Proving the ground-state spin of a seven-site cluster with 12 bonds as the repulsion varies

The seven sites have one orbital each, and the 12 bonds are 1–2–3–4, 1–4, 1–5, 1–7, 2–4, 2–5, 2–6, 2–7, 3–5 and 3–6. The Hamiltonian is H = −t Σ hᵢⱼ + U Σ nᵢ↑nᵢ↓ + V Σ (nᵢ − 1)(nⱼ − 1), where hᵢⱼ = Σσ (c†ᵢσ cⱼσ + h.c.) hops along a bond. Here t = 1 and V = 2 on the bonds, so energies are in units of t.

E(S) is the finite model's lowest energy with four electrons and total spin S. Which spin is lowest at each point of 12 ≤ U ≤ 24?

Lower bounds are rounded down, intervals where the spin is proved are rounded inwards, and those that contain a crossing outwards. Percentages come from the printed intervals.

The one-electron levels are −3.749, −1, −0.147, 0, 1, 1.542 and 2.354, so four free electrons close a shell below a gap of 0.853. Values on a grid prove nothing in between, but each E is a minimum of functions linear in U, and so is concave. It therefore lies above the chord through any two lower bounds, between their points, and below the straight line ⟨H(U)⟩ of any one trial state, whose slope is that state's number of doubly occupied sites. The lower bounds below come from verified Cholesky factorizations (the numbers of multiplets are 196 for S = 0 and 210 for S = 1; 0.2 s in all), and the lines from the lowest state at each point, rounded upwards.

U | E(0) ≥ | line above E(0) | E(1) ≥ | line above E(1) | other spins ≥
12 | −4.4777 | −6.5846 + 0.1756U | −4.2651 | −6.0806 + 0.1514U | −2.2409
16 | −3.9831 | −5.3735 + 0.087U | −3.8613 | −4.9519 + 0.0682U | −2.2409
20 | −3.7147 | −4.7525 + 0.0519U | −3.6744 | −4.3713 + 0.0349U | −2.2409
22.5 | −3.6009 | −4.499 + 0.04U | −3.5965 | −4.2228 + 0.0279U | −2.2409
24 | −3.5451 | −4.3767 + 0.0347U | −3.5573 | −4.1473 + 0.0246U | −2.2409

The lines above E(0) from U = 16 and 20 meet at U ≈ 17.692, at a height of −3.8343. The nearest rival chord, under E(1), is at −3.7822 there and clears both ends too, so S = 0 on that whole interval. Between U = 22.5 and 24, the chord under E(1) minus the line −4.499 + 0.04U above E(0) goes from 0.0025 to −0.0183, which gives S = 0 from 22.5 up to 22.68. Between U = 24 and 22.5, the chord under E(0) minus the line −4.1473 + 0.0246U above E(1) goes from 0.0118 to −0.0071, which gives S = 1 from 24 down to 23.07. The points were chosen one at a time, each near the middle of a long stretch that was still open. Using every interval's chords and the lines from its two ends, they decide this much:

point added | proved | share of the range left open
12 and 24 | S = 0 on (12, 13.82); S = 1 on (23.78, 24) | 83%
20 | S = 0 on (12, 14.08) and (18.18, 21.77); S = 1 on (23.34, 24) | 47%
16 | S = 0 on (12, 21.77); S = 1 on (23.34, 24) | 13%
22.5 | S = 0 on (12, 22.68); S = 1 on (23.07, 24) | 3.3%

The singlet and the triplet cross somewhere in 22.68 ≤ U ≤ 23.07. At U = 22.5 their lines' slopes are 0.04 and 0.0279, so raising U favours the triplet.